Two unequal rooms joined by one door

The hard box 0 < x < 13, 0 < y < 7 has a thin hard wall at x = 7, open for 0 < y < 3. Bound the lowest levels of the continuum −∇².

Bounds, including those on the lowest level's shift, are rounded outwards (lower ones down, upper ones up). Gaps, percentages and the shift come from the printed numbers.

Without the wall, the first levels are 218π²/8281 = 0.2598 and 365π²/8281 = 0.4350. With the door shut, the first is 2π²/49 = 0.40284. At energy E, the mode sin qy with q = mπ/7 has κ = √(q² − E), and with unit value at the wall and zero at both ends, its slope drops there by D = κ(coth 7κ + coth 6κ).

Weinstein's method lowers the levels by relaxing ψ = 0 on the wall to the single condition ∫gψ dy = 0. Take g = 6 on (3, 3.25) and 1 on (3.25, 7), so that G = ∫g sin qy dy = [6 cos(3q) − 5 cos(13q/4) − cos(7q)]/q. At E = 0.382:

m | κ | D | G | G²/D ≤
1 | 0.42494647i | −3.153442 | 3.955676 | −4.961
2 | 0.6509 | 1.3025 | −1.7059 | 2.235
3 | 1.196 | 2.392 | −0.809 | 0.274
4 | 1.6854 | 3.371 | −0.983 | 0.287
5 | 2.157 | 4.314 | 1.669 | 0.646
6 | 2.621 | 5.242 | 0.585 | 0.066
7 | 3.080 | 6.160 | −0.466 | 0.036
8 | 3.537 | 7.074 | −1.519 | 0.327
9 | 3.9916 | 7.983 | 0.538 | 0.037
10 | 4.445 | 8.890 | 1.094 | 0.135

The later terms add at most 0.873, for a total of at most −0.045. A negative total means that the constraint removes the one level below E, so λ₁ ≥ 0.382. From above, let ψ solve −∇²ψ = Eψ in each room. Across the door it is piecewise linear, with 0 at the ends and 1 at 1.5 and 1 at 2.5. Its transform is F = [2/3 sin(3q/2) + 2 sin(5q/2) − 2 sin(3q)]/q². At E = 0.389:

m | κ | D | F | F²D ≤
1 | 0.4331045i | −4.6441 | 1.32927 | −8.205
2 | 0.6455 | 1.292 | 1.6704 | 3.605
3 | 1.193 | 2.386 | 0.9484 | 2.147
4 | 1.6834 | 3.367 | −0.030 | 0.004
5 | 2.1556 | 4.311 | −0.4494 | 0.871
6 | 2.6196 | 5.239 | −0.2211 | 0.257
7 | 3.079 | 6.158 | 0.135 | 0.113
8 | 3.536 | 7.072 | 0.178 | 0.225
9 | 3.9907 | 7.981 | −0.032 | 0.009
10 | 4.4444 | 8.889 | −0.160 | 0.228

The later terms add at most 0.635, for a total of at most −0.111. This has the sign of ∫|∇ψ|² − Eψ², so λ₁ ≤ 0.389. With several functions of each kind the sums become matrices, whose negative eigenvalues count the levels. The first row below starts afresh, with a constant g on each piece of wall and a single hat function in each door, and later rows subdivide these, most finely near the wall's tips.

functions g, ψ | λ₁ | λ₂ | λ₃ | λ₄ | λ₁'s gap/shift | time
1, 1 | 0.369 to 0.393 | 0.449 to 0.464 | 0.796 to 0.913 | 1.003 to 1.008 | 153% | 0.1 s
4, 3 | 0.3860 to 0.3881 | 0.4578 to 0.4593 | 0.875 to 0.887 | 1.004 to 1.007 | 13% | 0.1 s
8, 7 | 0.38693 to 0.38738 | 0.4583 to 0.4587 | 0.8796 to 0.8821 | 1.006 to 1.007 | 2.9% | 0.1 s
15, 15 | 0.387138 to 0.387180 | 0.4585 to 0.4586 | 0.8805 to 0.8808 | 1.006 to 1.007 | 0.27% | 0.2 s

The shift of λ₁ from the shut room is 0.01566 to 0.01571, and the table divides by the first. That is 11% of what removing the wall would give, with 43% of it open.